Heat-bath dynamics of sequences of 4 letters with forbidden neighbours

Each site of an infinite chain holds one of a, b, c, d. There may be no string bb, ca, da, dc or dd. All allowed configurations have equal weight. At rate 1 each site is redrawn given all the others. Bound the generator's gap Δ in equilibrium.

All bounds are rounded outwards (lower ones down, upper ones up). The percentage width comes from the printed bounds.

Minus the generator is H = Σhᵢ, with projectors hᵢ = 1 − (conditional average over site i). In each context, with a dot for that site, the odds of a:b:c:d are
1:1:0:0 in a·a
1:0:1:1 in a·b b·b
1:1:1:0 in a·c a·d
1:0:1:0 in b·c b·d
0:0:1:1 in c·b
0:1:1:0 in c·c c·d
Elsewhere its value is forced.
The moves connect all fillings of 4 or more sites, so only constants are invariant.

H² is H plus anticommutators, and only nearby ones can be negative. They obey {hᵢ,hⱼ} ≥ −c(hᵢ + hⱼ), with c the largest canonical correlation below 1 between the two sites, given the rest. The leading cases, one for each nonzero value:
context | joint weights | c²
a··a | [[1,1,0,0], [1,0,0,0], [0,1,0,0], [0,1,0,0]] | 7/12
a··b | [[1,0,1,1], [1,0,1,1], [0,0,1,1], [0,0,0,0]] | 1/9
a··c | [[1,1,1,0], [1,0,1,0], [0,1,1,0], [0,1,0,0]] | 36x² − 17x + 1 = 0, x = (17 + √145)/72
b··a | [[1,1,0,0], [0,0,0,0], [0,1,0,0], [0,1,0,0]] | 1/3
b··b | [[1,0,1,1], [0,0,0,0], [0,0,1,1], [0,0,0,0]] | 1/6
b··c | [[1,1,1,0], [0,0,0,0], [0,1,1,0], [0,1,0,0]] | (9x − 1)(4x − 1) = 0, x = 1/4
c··c | [[0,0,0,0], [1,0,1,0], [0,1,1,0], [0,1,0,0]] | 16x² − 12x + 1 = 0, x = (3 + √5)/8
So c ≤ 0.81: H² ≥ (1 − 2c)H has coefficient −0.62 and fails.

The transfer matrix on a, b, c, d is [[1,1,1,1], [1,0,1,1], [0,1,1,1], [0,1,0,0]]. From (x + 1)x(x² − 3x + 1) = 0 its top eigenvalue is (3 + √5)/2, with left vector (1, 1.618, 1.618, 1.618) and right (1, 0.7236, 0.6180, 0.2764). Unrounded, these give P(aa) = 0.1056, P(ab) = 0.0764, P(ac) = 0.0652, P(ad) = 0.0292, P(ba) = 0.1708, P(bc) = 0.1056, P(bd) = 0.0472, P(cb) = 0.1236, P(cc) = 0.1056, P(cd) = 0.0472, P(db) = 0.1236.

Upper bounds. A test function Σₓe^(ikx)uₓ gives Δ ≤ f/S, its Dirichlet form over its variance, per site. Below, [w] is 1 where the string w occurs and 0 elsewhere. For u = [b] at k = π, f sums probability × rate × |change|² over one direction of each move that contributes: a(b→a)a 0.04033 × 1/2 × 1; a(b→a)c 0.02492 × 1/3 × 1; a(b→a)d 0.01115 × 1/3 × 1; a(c→b)c 0.02492 × 1/3 × 1; a(c→b)d 0.01115 × 1/3 × 1; c(c→b)c 0.04033 × 1/2 × 1; c(c→b)d 0.01803 × 1/2 × 1. S is the Fourier sum of the covariances at all distances, and both come from unrounded values. The best few distinct bounds from each length of string, with k the best multiple of π/2 or π/3 for each u:
u | mean | covariance at distance 0, 1, … | k | S | f | Δ ≤
[b] | 0.324 | 0.219, −0.105, 0.0369 | π | 0.549 | 0.0734 | 0.134
[a] − [b] | −0.0472 | 0.598, −0.144, 0.0673 | π | 1.10 | 0.262 | 0.239
[b] − [c] | 0.0472 | 0.598, −0.126, 0.0450 | π | 0.9963 | 0.3127 | 0.314
[b] − [d] | 0.200 | 0.407, −0.211, 0.0836 | π | 1.10 | 0.148 | 0.135
[ba] | 0.171 | 0.142, −0.0292, −0.00426 | π | 0.1926 | 0.08082 | 0.420
[db] | 0.124 | 0.108, −0.0153, 0.00276 | π | 0.14907 | 0.074536 | 0.501
Optimizing u on 2, 3, 4, 5 sites (7, 18, 47, 123 parameters, 0.1 s) gives Δ ≤ 0.0903, 0.0713, 0.0696, 0.0694 at k = π.

Lower bounds. Let εₘ be the least nonzero level of m consecutive terms with the worst fixed boundary. Terms more than 1 apart commute, so their products are ≥ 0, and ‖h‖ ≤ 1. Squaring the block and adding its translates, as Knabe did, then gives Δ ≥ (mεₘ − 1)/(m − 1), which no length below makes positive. A semidefinite program also finds a γ for which H² − γH splits into positive m-term pieces and positive distant products, so Δ ≥ γ.
m | largest matrix | εₘ ≥ | that boundary | unknowns in the program | γ | seconds
2 | 8 | 0.1909 | c…c | 18 | fails (≈ −0.35) | 0.04
3 | 21 | 0.0871 | b…a | 176 | fails (≈ −0.0094) | 0.09
4 | 55 | 0.0294 | c…a | 1370 | 0.0402 | 2
5 | 144 | 0.0396 | c…a | – | not run | 0.08
6 | 377 | 0.0456 | c…a | – | not run | 0.6

So 0.0402 ≤ Δ ≤ 0.0694, a width of 42% of the upper bound.